Particular solutions in a convex pentagon

The vertices are A(0, 0), B(8, 0), C(9, 3), D(5, 8) and E(1, 2), anticlockwise. Enclose the lowest eigenvalues of the continuum −∇² with hard walls.

Bounds are rounded outwards (lower ones down, upper ones up), and the relative error ε is rounded up.

In polar coordinates about a corner, with θ = 0 on the next side and continuous across the polygon, write [ν] = J_ν(0.712r) sin νθ. If ν is a multiple of 180°/angle, this vanishes on both adjacent sides. The sum u of the terms below solves −∇²u = 0.712²u exactly, and is fitted to be small on the walls. Every fit starts from an accurate finite-element estimate of the level.

corner | angle | terms | r, θ at (5, 3) | value there
A | 63.43° | 1.03[2.838] − 0.19[5.675] | 5.831, 31.0° | 0.4510
B | 108.43° | 0.3[1.660] + 2.77[3.320] + 3.46[4.980] | 4.243, 63.4° | −0.3164
C | 122.91° | 2.32[1.465] + 3.43[2.929] − 1.43[4.394] | 4.000, 51.3° | 1.6937
D | 72.35° | −1.05[2.488] + 0.09[4.976] | 5.000, 33.7° | −0.4760
E | 172.87° | 1.39[1.041] + 0.75[2.082] − 1.99[3.124] + 0.15[4.165] − 1.99[5.206] | 4.123, 130.6° | −0.3542

side | u at its midpoint, corner by corner | proved bound on its size along the side
AB | −1.0993 + 0.0206 + 1.0874 = 0.0087 | 0.015
BC | −0.0429 − 0.0931 + 0.1418 = 0.0058 | 0.015
CD | −0.0097 + 1.4100 − 1.3912 = 0.0091 | 0.016
DE | 0.104 − 1.242 + 1.162 = 0.024 | 0.025
EA | 0.2310 − 0.2394 + 0.0051 = −0.0033 | 0.0043

On the disc of radius 2.75 about (5, 3), the angular mean of u is 0.998 J₀(0.712r), whose square integrates to 0.998²π×2.75²(J₀² + J₁²), with J₀ = 0.248 and J₁ = 0.579 at the rim. So ‖u‖ ≥ 3.06. Then ε = (wall maximum)√area/‖u‖ ≤ 0.025√41.5/3.06 ≤ 0.053, and Moler–Payne puts a level between 0.712²/(1 ± ε), in [0.481, 0.536]. It is λ₁, since finite elements prove λ₂ ≥ 1.15. Longer sums, with the wavenumber refitted, give:

terms | relative error ε | lower | upper | time
16 | 0.030 | 0.493 | 0.525 | 0.2 s
24 | 0.0021 | 0.5083 | 0.5105 | 0.3 s
32 | 0.00015 | 0.50932 | 0.50949 | 0.3 s
40 | 1.2×10⁻⁵ | 0.509398 | 0.509412 | 0.4 s
48 | 8.9×10⁻⁷ | 0.50940464 | 0.50940556 | 0.5 s

With one corner left out and all 32 terms placed at the others, ε is 0.0099 without C (ν = 1.465), 0.0049 without B (ν = 1.660), 0.0038 without E (ν = 1.041), 0.00055 without D (ν = 2.488) and 0.00021 without A (ν = 2.838).

Higher levels are enclosed in the same way, and numbered by finite-element bounds on their neighbours.

level | the one before ≤ | the next ≥ | ε, 48 terms | enclosure
2 | 0.510 | 1.26 | 2.2×10⁻⁶ | 1.1645239 to 1.1645291
3 | 1.17 | 2.00 | 7.6×10⁻⁷ | 1.2785018 to 1.2785039
4 | 1.28 | 2.25 | 4.7×10⁻⁶ | 2.039778 to 2.039798